The head of the 1 ← 0 band of ²⁶Mg⁷⁴Ge

For the ³Σ⁻ state of ²⁶Mg⁷⁴Ge, with electron spin ignored, let ρ = r/(2.582 Å) > 0 be the scaled bond length and z = 1 − 1/ρ. At rotational quantum number J, in cm⁻¹,

H_J = 0.1315(−d²/dρ² + J(J + 1)/ρ²) + V, V = 124600z² − 172000z³ − 313000z⁴ − 601000z⁵ + 6300000z⁶.

The constant B = 0.1315 belongs to the reduced mass 19.225 u. V was fitted to CCSD(T)/def2-TZVPP energies from 2.30 to 3.13 Å (rms error 2 cm⁻¹ about its unrounded minimum) and made to keep a single well outside that range; the rounded numbers define H_J.

Its eigenvalues are E(v, J), v = 0, 1, …. The R branch has lines R(J) = E(1, J + 1) − E(0, J). Find a J at which they stop rising and turn back, and prove it. All claims are about this model, not about experiment.

Bounds, including derived ones, are rounded outwards (lower ones down, upper ones up). Widths come from the rounded bounds, not all of which are printed.

An uncertified grid solution has rotational constants B₀ = 0.1310115 and B₁ = 0.1300147. With m = J + 1 the lines are then near 252.19 + 0.2610262m − 0.0009968m², highest at J ≈ 129.9. The centrifugal term −4Dm³, with D = 0.1315²/124600 = 1.39×10⁻⁷, moves this to 118.1, and the grid's own lines peak at J = 111. A proof needs opposite signs for

R(111) − R(110) = E(1, 112) − E(1, 111) − E(0, 111) + E(0, 110),
R(112) − R(111) = E(1, 113) − E(1, 112) − E(0, 112) + E(0, 111).

Upper bounds alone decide neither. Sharp lower bounds up to v = 1 need a rough one on v = 2. Sturm's theorem gives V ≥ 73500(z + 0.006)² − 7 on z < 1. This Kratzer potential has the exact levels 73500·1.006²·(1 − g/n²) − 7, with g = 73500/0.1315 = 558935.361 and n = v + ½ + √(g + (J + ½)²). Hence E(2, 110) ≥ 2062.4 (n = 758.241762), E(2, 111) ≥ 2090.4 (n = 758.388624), E(2, 112) ≥ 2118.7 (n = 758.536779) and E(2, 113) ≥ 2147.1 (n = 758.686228).

At J = 112, the 2 functions ρ^(937 + k) exp(−920ρ), k = 0, 1, have Ritz values θ = 1762.984, 2002.239, rounded up. The residuals (H − θᵢ)φᵢ of the Ritz vectors have the Gram matrix

G ≈ [31.929, −11.101; −11.101, 122.82].

The distances to 2118.7 are d = 355.72, 116.46. Lehmann's lower bounds are the eigenvalues of the matrix form of Temple's formula,

θᵢδᵢⱼ − Gᵢⱼ/√(dᵢdⱼ) ≈ [1762.894, 0.055; 0.055, 2001.184],

namely E(0, 112) ≥ 1762.893 and E(1, 112) ≥ 2001.184.

The table's first two rows take their upper bounds from ρ^937 to ρ^938, times exp(−920ρ), and each later row adds one power at either end. Widths of enclosures are relative to 2B = 0.263, the spacing of lines near the band's origin. Bounds that are not printed are kept to 7 decimals. Lehmann's times leave out optimizing the Kratzer potential and the exponents.

lower bounds | width of E(0, 112) | width of E(1, 112) | R(111) − R(110) | R(112) − R(111) | time
Kratzer | 10200% | 28300% | [−102, 102] | [−102, 102] | 200 ms
Lehmann, 2 functions | 35% | 401% | [−1.2, 1.2] | [−1.2, 1.2] | 20 ms
Lehmann, 4 functions | 0.088% | 386% | [−1.1, 1.1] | [−1.1, 1.1] | 20 ms
Lehmann, 6 functions | 0.029% | 0.65% | [−0.0008, 0.0029] | [−0.0037, 0.0000] | 30 ms
Lehmann, 8 functions | 7.6×10⁻⁵% | 0.065% | [0.00088, 0.00121] | [−0.00201, −0.00164] | 40 ms
Lehmann, 10 functions | 3.8×10⁻⁵% | 0.00095% | [0.0010503, 0.0010554] | [−0.0018189, −0.0018134] | 40 ms

Both signs are first decided with 8 functions. The last row gives

J | E(0, J) | E(1, J + 1) | R(J)
110 | [1706.0772538, 1706.0772539] | [1973.7539178, 1973.7539202] | [267.6766639, 267.6766664]
111 | [1734.3881310, 1734.3881311] | [2002.0658478, 2002.0658503] | [267.6777167, 267.6777193]
112 | [1762.9397669, 1762.9397670] | [2030.6156674, 2030.6156702] | [267.6759004, 267.6759033]

So the R branch of ²⁶Mg⁷⁴Ge turns back at J = 111, about 15.5 cm⁻¹ above the band's origin. The rigid estimate 129.9 is 19 lines too late, and the corrected one, 118.1, is 7 lines too late.

Gaps and ratios use the printed bounds unless stated. Intermediate decimals and uncertified values are each rounded from full precision, but the formula for the lines and both estimates of J use the printed constants.